Order of two Bloch levels at X in an orthorhombic lattice with space group Pnma

A particle in the infinite continuum has H = −∇² + V, with

V = −3 C₁ − 3 C₂ − 2 C₃
C₁ = cos x cos z
C₂ = sin x sin y cos z
C₃ = sin 2x sin z

The coordinates are the phases bᵢ·r of the cell's reciprocal basis, so ∇² = ∂x² + 1.5∂y² + 2∂z², with energies in units of ħ²b₁²/2m. Reciprocal vectors G = (h, j, l) have integer entries, and |G|² = h² + 1.5j² + 2l².

At Bloch vector k = (1/2, 0, 0), sector A is odd under (x, y, z) → (−x + π, y + π, z + π) and (−x + π, −y, z + π). Sector B is odd under (−x + π, y + π, z + π) and (x, −y + π, z). Bound their lowest levels, E_A and E_B, and Δ = E_B − E_A.

Bounds are rounded outwards (lower ones down, upper ones up), and each term in a sum's upper bound is rounded up. Percentages, and bounds on Δ for this V, come from the printed numbers.

Term by term V ≥ −(3×1 + 3×1 + 2×1) = −8, and subdividing the cell proves V ≥ v = −4.7.

Sector A has symmetrized waves of kinetic energy 0.25, 1.75, 2.25, …, of which eleven are needed.

function | kinetic energy t | mean square
f₁ = cos(x/2) − sin(x/2) | 0.25 | 1
f₂ = cos(x/2 + z) + sin(x/2 − z) | 2.25 | 1
f₃ = sin(x/2 + z) + cos(x/2 − z) | 2.25 | 1
f₄ = sin(x/2 + z) sin y − cos(x/2 − z) sin y | 3.75 | 1/2
f₅ = cos(x/2 + z) sin y − sin(x/2 − z) sin y | 3.75 | 1/2
f₆ = cos(3x/2 + z) − sin(3x/2 − z) | 4.25 | 1
f₇ = sin(3x/2 + z) − cos(3x/2 − z) | 4.25 | 1
f₈ = sin(3x/2 + z) sin y + cos(3x/2 − z) sin y | 5.75 | 1/2
f₉ = cos(3x/2 + z) sin y + sin(3x/2 − z) sin y | 5.75 | 1/2
f₁₀ = cos(5x/2 + z) + sin(5x/2 − z) | 8.25 | 1
f₁₁ = sin(5x/2 + z) + cos(5x/2 − z) | 8.25 | 1

C₁f₁ = (1/4) f₂ + (1/4) f₃ + (1/4) f₆ − (1/4) f₇
C₂f₁ = (1/4) f₄ − (1/4) f₅ + (1/4) f₈ + (1/4) f₉
C₃f₁ = −(1/4) f₆ − (1/4) f₇ − (1/4) f₁₀ + (1/4) f₁₁
Vf₁ = −0.75 f₂ − 0.75 f₃ − 0.75 f₄ + 0.75 f₅ − 0.25 f₆ + 1.25 f₇ − 0.75 f₈ − 0.75 f₉ + 0.5 f₁₀ − 0.5 f₁₁

So f₁ has energy θ = 0.25, and squared couplings (after normalization) w₂ = 0.75² = 0.5625, w₃ = 0.75² = 0.5625, w₄ = 0.75²/2 = 0.28125, w₅ = 0.75²/2 = 0.28125, w₆ = 0.25² = 0.0625, w₇ = 1.25² = 1.5625, w₈ = 0.75²/2 = 0.28125, w₉ = 0.75²/2 = 0.28125, w₁₀ = 0.5² = 0.25 and w₁₁ = 0.5² = 0.25. W = V − v is nonnegative with mean 4.7 in f₁, so Cauchy–Schwarz gives W ≥ |Wf₁⟩⟨Wf₁|/⟨f₁, Wf₁⟩ (Aronszajn). This rank-one term lifts the lowest level of −∇² + v from −4.45 to at least E, for any E between that and the next level, −2.95, at which Σ w/(t + v − E) ≤ 4.7²/(E + 4.45) − 4.7. At E = −2.96 the left side is 1.125/0.51 + 0.5625/2.01 + 1.625/2.51 + 0.5625/4.01 + 0.5/6.51 ≤ 2.206 + 0.280 + 0.648 + 0.141 + 0.077 = 3.352 and the right is at least 10.125, so E_A ≥ −2.96. V averages 0 in f₇, so f₁ + u f₇ has energy (0.25 + 2.5 u + 4.25 u²)/(1 + u²), and u = −0.29 gives E_A ≤ −0.10.

Sector B starts at t = 1.75, 3.75, 3.75, …, of which eleven are needed.

function | t | mean square
g₁ = cos(x/2) cos y + sin(x/2) cos y | 1.75 | 1/2
g₂ = cos(x/2 + z) cos y − sin(x/2 − z) cos y | 3.75 | 1/2
g₃ = sin(x/2 + z) cos y − cos(x/2 − z) cos y | 3.75 | 1/2
g₄ = cos(3x/2 + z) cos y + sin(3x/2 − z) cos y | 5.75 | 1/2
g₅ = sin(3x/2 + z) cos y + cos(3x/2 − z) cos y | 5.75 | 1/2
g₆ = sin(x/2 + z) sin 2y + cos(x/2 − z) sin 2y | 8.25 | 1/2
g₇ = cos(x/2 + z) sin 2y + sin(x/2 − z) sin 2y | 8.25 | 1/2
g₈ = cos(5x/2 + z) cos y − sin(5x/2 − z) cos y | 9.75 | 1/2
g₉ = sin(5x/2 + z) cos y − cos(5x/2 − z) cos y | 9.75 | 1/2
g₁₀ = sin(3x/2 + z) sin 2y − cos(3x/2 − z) sin 2y | 10.25 | 1/2
g₁₁ = cos(3x/2 + z) sin 2y − sin(3x/2 − z) sin 2y | 10.25 | 1/2

C₁g₁ = (1/4) g₂ − (1/4) g₃ + (1/4) g₄ + (1/4) g₅
C₂g₁ = (1/8) g₆ + (1/8) g₇ + (1/8) g₁₀ − (1/8) g₁₁
C₃g₁ = −(1/4) g₄ + (1/4) g₅ − (1/4) g₈ − (1/4) g₉
Vg₁ = −0.75 g₂ + 0.75 g₃ − 0.25 g₄ − 1.25 g₅ − 0.375 g₆ − 0.375 g₇ + 0.5 g₈ + 0.5 g₉ − 0.375 g₁₀ + 0.375 g₁₁

Here θ = 1.75, and w₂ = 0.75² = 0.5625, w₃ = 0.75² = 0.5625, w₄ = 0.25² = 0.0625, w₅ = 1.25² = 1.5625, w₆ = 0.375² = 0.140625, w₇ = 0.375² = 0.140625, w₈ = 0.5² = 0.25, w₉ = 0.5² = 0.25, w₁₀ = 0.375² = 0.140625 and w₁₁ = 0.375² = 0.140625. Now W has mean 4.7, and E = −1.13 lies between −2.95 and −0.95. The sum is 1.125/0.18 + 1.625/2.18 + 0.28125/4.68 + 0.5/6.18 + 0.28125/6.68 ≤ 6.250 + 0.746 + 0.061 + 0.081 + 0.043 = 7.181, against 4.7²/1.82 − 4.7 ≥ 7.437, so E_B ≥ −1.13. V averages 0 in g₅, so g₁ + u g₅ has energy (1.75 − 2.5 u + 5.75 u²)/(1 + u²), and u = 0.29 gives E_B ≤ 1.40.

So far −1.03 ≤ Δ ≤ 4.36, which leaves the order open. Now let P project on a sector's n functions of least kinetic energy, listed above or not. Ritz's upper bound ignores the rest. Schur's lower bound keeps the couplings to them, but lowers V to −4.7 among them. Aronszajn's lowers W = V + 4.7 ≥ 0 to WP(PWP)⁻¹PW, and also bounds the second level, which Temple's inequality needs.

sector | n | Ritz (upper) | Schur | Aronszajn | Temple | (upper − best lower)/splitting | time
A | 1 | 0.25 | −2.99 | −2.96 | no bound | 194% | 5 ms
A | 5 | −0.35 | −2.13 | −1.65 | no bound | 79% | 5 ms
A | 12 | −0.74 | −0.99 | −0.95 | −2.46 | 13% | 6 ms
A | 30 | −0.846 | −0.882 | −0.879 | −1.213 | 2.0% | 9 ms
A | 70 | −0.86989 | −0.87092 | −0.87089 | −0.89071 | 0.060% | 19 ms
A | 155 | −0.870722 | −0.870736 | −0.870736 | −0.871209 | 0.00085% | 61 ms
B | 1 | 1.75 | −1.43 | −1.13 | no bound | 174% | 4 ms
B | 4 | 1.21 | −0.17 | 0.06 | no bound | 69% | 5 ms
B | 11 | 0.91 | 0.68 | 0.70 | 0.00 | 13% | 4 ms
B | 26 | 0.799 | 0.779 | 0.780 | 0.655 | 1.1% | 8 ms
B | 58 | 0.78551 | 0.78496 | 0.78497 | 0.77781 | 0.033% | 14 ms
B | 135 | 0.7850569 | 0.7850533 | 0.7850534 | 0.7849666 | 0.00021% | 48 ms

Hence 1.6557754 ≤ Δ ≤ 1.6557929, and A is lower. Among all the levels at this k (uncertified), E_A is shared by bands 1 and 2 and E_B is shared by bands 5 and 6.

First-order perturbation theory gives Δ = 1.5. Second order gives 0.25 − 1.125/2 − 0.5625/3.5 − 1.625/4 − 0.5625/5.5 − 0.5/8 ≈ −1.044 for A, which is provably too low, by about 10% of |Δ|. For B it gives 1.75 − 1.125/2 − 1.625/4 − 0.28125/6.5 − 0.5/8 − 0.28125/8.5 ≈ 0.642, which is provably too low, by about 8.6% of |Δ|.

With λV in place of V, the two unrounded second-order sums predict Δ ≈ 1.5 + 0.1866 λ².

λ | predicted | certified Δ
−1 | 1.69 | [1.65, 1.66]
0.25 | 1.51 | [1.51, 1.52]
0.5 | 1.55 | [1.54, 1.55]
1 | 1.69 | [1.65, 1.66]
2 | 2.25 | [2.00, 2.01]
4 | 4.49 | [3.00, 3.01]